Bosons with three-body repulsion on the diamond chain at filling 1

Each site of the infinite diamond chain (each hub A is linked to the next through two B sites, which share a rung) holds any number of bosons, n = b†b. An A site (1/3 of all) has 4 side bonds, and a B site has 2 side bonds and 1 rung bond.
H = −Σ_side K_ij − ¼ Σ_rung K_ij + Σ u_i, with K_ij = b_i†b_j + h.c. and u = −½n(n − 1) + n(n − 1)(n − 2).
Bound e, the lowest energy per site at mean density ⟨n⟩ = 1.

Bounds and percentage ranges are rounded outwards (lower ends down, upper ends up), and the tail's coefficients down. Gaps and other percentages come from the printed numbers.

Anderson's bound writes H as a sum of overlapping cluster Hamiltonians h, each at least its lowest level. A chemical potential handles the density: replacing u by v = u + 2.63n shifts e by 2.63. Each h conserves N = Σ n, so small N can be diagonalized (levels at or near the minimum are rounded down, to certified floors). For the tail of large N, h is bounded by a sum of one-site floors, since ±K_ij ≤ n_i + n_j.
A side bond, from A to B, has h = −K₁₂ + ¼v₁ + (4/9)v₂. On |0, 2⟩, |1, 1⟩, |2, 0⟩ it is [142/75, −√2, 0; −√2, 263/144, −√2; 0, −√2, 1.065]. For N = 0…4 the lowest levels are 0, −0.119, −0.4048, −0.4042, −0.001. For whole n the floor is 0.25n³ − 0.875n² + 0.2825n ≥ 0.7n − 2.3775 on A and (4/9)n³ − (14/9)n² + 1.28n ≥ 0.7n − 113/75 on B, so h ≥ 0.7N − 3.8842, which is at least −0.3842 from N = 5 on.
A rung bond has h = −¼K₁₂ + (1/9)(v₁ + v₂). On |1, 1⟩, |2, 0⟩ (symmetrized) it is [263/450, −1/2; −1/2, 71/150]. For N = 0…4 the lowest levels are 0, 0.042, 0.026, 0.097, 0.284. For whole n the floor is (1/9)n³ − (7/18)n² + 0.32n ≥ 0.6n − 1.34 on each end, so h ≥ 0.6N − 2.68, which is at least 0.32 from N = 5 on.
So e ≥ −2.63 + 4/3 × (−0.4048) + 1/3 × 0 ≥ −3.170.

For the star of bonds around an A site, let h be 0.98u + 2.55n at the centre, plus the mean of 1.8u + 4.62n − 3.88K over its 4 side neighbours. For N = 0…8 the lowest levels are 0, −0.209, −0.598, −0.888, −1.0404, −1.041, −0.882, −0.545, 0.001, and none is below 0.820 from there to N = 11. For whole n the floor is 0.98n³ − 3.43n² + 1.12n ≥ 2.1n − 7.84 on the centre and 0.45n³ − 1.575n² + 1.31n ≥ 2.1n − 4.395 on each of 4 tips, so h ≥ 2.1N − 25.42, which is at least −0.22 from N = 12 on.
For the star of bonds around a B site, let h be 0.07u + 0.2n at the centre, plus the mean of 0.01u + 0.04n − 0.06K over its 2 side neighbours, plus 0.03u + 0.12n − 0.125K for its rung neighbour. For N = 0…7 the lowest levels are 0, −0.003, −0.013, −0.02, −0.0246, −0.0238, −0.017, −0.001, and none is below 0.027 from there to N = 11. For whole n the floor is 0.07n³ − 0.245n² + 0.19n ≥ 0.06n − 0.16 on the centre, 0.005n³ − 0.0175n² + 0.0025n ≥ 0.06n − 0.195 on each of 2 tips and 0.03n³ − 0.105n² + 0.07n ≥ 0.06n − 0.16 on one tip, so h ≥ 0.06N − 0.71, which is at least 0.01 from N = 12 on.
The stars add up to H with u replaced by u + 2.63n, so e ≥ −2.63 + 1/3 × (−1.041) + 2/3 × (−0.0246) ≥ −2.994.

Trial states bound e from above. The best Gutzwiller product of one-site states that was found has probabilities P(0), P(1), … ≈ 0.213, 0.393, 0.319, 0.071, 0.004, <0.001, … with |⟨b⟩| = 1.08 on A, and 0.382, 0.391, 0.201, 0.025, 0.001, <0.001, … with |⟨b⟩| = 0.91 on B. From its unrounded amplitudes, on-site energy −0.087 and hopping −2.783 give e ≤ −2.870. Products of clusters of 2 sites, holding 1/4 of the side bonds and 1/2 of the rung bonds, give −2.878. Matrix-product states of bond dimension 2, 4, 8 and 12 give −2.919, −2.930, −2.931 and −2.932.

In the table, a cluster's bonds first have equal weights within a class, each with its share of its ends. Then each u, n and bond gets its own weight. The chemical potential is optimized for every entry. Sectors up to the listed N (lower for a row's smaller clusters) are certified one by one, on symmetric states, which hold the lowest level by Perron–Frobenius. A double star is a bond and every bond that touches it. A star's rim is the bonds among its tips. 'With all neighbours' adds every adjacent site, and all bonds among them. A ball of radius 2 has the sites within two steps of one, and their bonds. An asterisk means that the tail's floor is reached, so a higher N could do better. Gaps from the reweighted bounds to −2.932 are relative to T = 2.82, the size of the hopping energy in the matrix-product state.
clusters | sites | N ≤ | states in the largest sector | e ≥ (equal) | e ≥ (reweighted) | gap | seconds
bonds | 2, 2 | 24 | 25 | −3.170 | −3.159 | 8.0% | 0.2
triangles | 3 | 8 | 25 | −3.079 | −3.079 | 5.2% | 0.04
two triangles on one bond | 4 | 10 | 91 | −3.013 | −3.013 | 2.9% | 0.08
stars | 5, 4 | 16 | 359 | −3.008 | −2.994 | 2.2% | 1
stars with their rims | 5, 4 | 13 | 386 | −3.004 | −2.992 | 2.1% | 0.4
double stars | 6, 4 | 15 | 8832 | −2.997 | −2.978 | 1.6% | 4
triangles with all neighbours | 6 | 15 | 5016 | −2.983 | −2.977 | 1.6% | 2
bonds with all neighbours | 6, 4 | 15 | 5016 | −2.995 | −2.978 | 1.6% | 2
balls of radius 2 | 7, 8 | 19 | 62701 | −2.967 | −2.958* | 0.92% | 44

For the balls of radius 2, leaving the weights of n, of u or of the bonds unoptimized gives −2.965, −2.965 or −2.966. With all weights free, also making equivalent sites agree on every P(n) up to n = 4 adds nothing visible. Thus −2.958 ≤ e ≤ −2.932, and the Gutzwiller bound is too high by 2.1% to 3.2% of T.

With the hopping scaled by s, using reweighted triangles with all neighbours:
s | e ≥ | Gutzwiller e ≤ | its largest |⟨b⟩|
1/4 | −0.905 | −0.868 | 0.98
1/2 | −1.573 | −1.506 | 1.04
3/4 | −2.269 | −2.180 | 1.07
5/4 | −3.693 | −3.570 | 1.10
3/2 | −4.413 | −4.276 | 1.11
2 | −5.861 | −5.701 | 1.12
As e is concave in s, the true hopping energy at s = 1 is at least (−5.861 + 2.932)/1 = −2.929 and at most (−2.932 + 1.573)/0.5 = −2.718.